Ground state of 18 particles with the logarithmic repulsion −ln r on a sphere under gravity

18 identical classical particles lie on the sphere ρ² + z² = 1, each with the energy U = 5(1 + z) (ρ is the distance from the z axis). Each of the 153 pairs adds v = −ln r, with r the straight-line distance. Enclose the lowest energy E₀ over all configurations.

Bounds are rounded outwards (lower ones down, upper ones up). Gaps come from the printed bounds.

The tangent in r² at r = 1.46 gives v ≥ 0.12156 − 0.23457r² (rounded outwards). All points lie in a ball of squared radius 1, so Σ_pairs r² ≤ 324, while U ≥ 0, and E₀ ≥ −57.5.

The best of 600 numerical descents (point group Cs), with its particles grouped by place on the meridian, and with distances and energies from the unrounded positions:
particles | ρ | z | azimuths φ (°) | nearest r | ΣU | Σv within
7 | 0.99 to 1 | −0.01 to 0.11 | 0 51 101 155 204 257 306 | 0.73 to 0.78 | 36.878 | −6.792
7 | 0.8 to 0.84 | −0.6 to −0.54 | 22 79 127 180 231 281 334 | 0.59 to 0.64 | 15.102 | −2.709
4 | 0.39 to 0.41 | −0.92 to −0.91 | 51 139 231 322 | 0.57 | 1.697 | 2.680
Pairs between rows add −12.373 (1 with 2), −9.818 (1 with 3), 2.663 (2 with 3). The total, verified and rounded up, gives E₀ ≤ 27.328.

Let K(x, x′) = Σ_m K_m(s, s′) cos m(φ − φ′), s being the place on the meridian. If each K_m is a positive semidefinite form in a few functions of s, then Σ_ij K, with i = j included, is a sum of squares. Subtracting it and sharing the one-body terms among the pairs gives E₀ ≥ 153 min [v − 2K(x, x′) + W(x) + W(x′)] with W = [U − K(x, x)]/17. With functions adapted to the trial configuration above, a semidefinite program picks K at sampled positions, and the minimum is then bounded rigorously on small cells that cover all positions. Its dual, the relaxed optimum, is a pair distribution that no configuration need have. The table gives its (uncertified) particle count and mean z in zones cut midway between the rows above. Gaps are relative to 18a|v′(a)| = 18.0, with a = 0.619 the median nearest distance.
functions for m = 0, 1, … | relaxed optimum | lower bound | gap | seconds
5 2 1 | 4.74 at 0.17, 11.3 at −0.62, 1.96 at −0.84 | 20.41 | 38% | 5.2
5 4 2 1 1 | 5 at 0.18, 10.79 at −0.59, 2.21 at −0.97 | 24.67 | 15% | 7.8
8 5 5 3 2 2 1 | 6.86 at 0.04, 6.8 at −0.54, 4.34 at −0.89 | 26.875 | 2.5% | 6.2
11 8 7 6 5 4 3 2 1 1 | 6.69 at 0.07, 7.37 at −0.56, 3.94 at −0.91 | 27.270 | 0.32% | 13
13 12 11 10 9 7 6 5 4 3 3 1 1 | 6.65 at 0.07, 7.51 at −0.56, 3.84 at −0.91 | 27.286 | 0.23% | 26

A harmonic costs nothing on a thin ring where its own sum vanishes. On the trial's first row of 7, the unrounded angles give Σ_ij cos m(φ − φ′) = 3×10⁻⁵, 0.003, 0.05, 0.1, 0.02, 0.002, 48.33, 0.001, 0.07, 0.6, 0.74, 0.07 for m = 1 to 12. Of the best kernel's gap of 0.042 (with shares from unrounded values), 24% is the trial's Σ_ij K, led by m = 0 (10%), m = 4 (6%) and m = 3 (6%). Passing from sampled positions to whole cells loses 43%, and the rest is pairs above the minimum.

The number n of particles with z > cos(19π/32) ≈ −0.29 is 7 in the trial and 6.65 in the best kernel's relaxed optimum. Once n is fixed, pairs with two, one or no particles there can have separate minima. For n = 7 a new kernel gives 21 × 0.178533 + 77 × 0.178414 + 55 × 0.178226 ≥ 27.289. One more kernel is made for n = 0 to 6 together and one for n = 8 to 18 together (66 s in all), and each n takes the best bound from any kernel, the earlier ones included:
n | E, at least
0 to 1 | 27.334
2 | 27.326
3 | 27.319
4 | 27.311
5 | 27.302
6 | 27.293
7 | 27.289
8 | 27.294
9 | 27.307
10 | 27.319
11 to 18 | 27.331
Bounds above 27.328 rule out all but n = 2 to 10 for a ground state. In all, 27.289 ≤ E₀ ≤ 27.328, a gap of 0.22% against the tangent's 471%.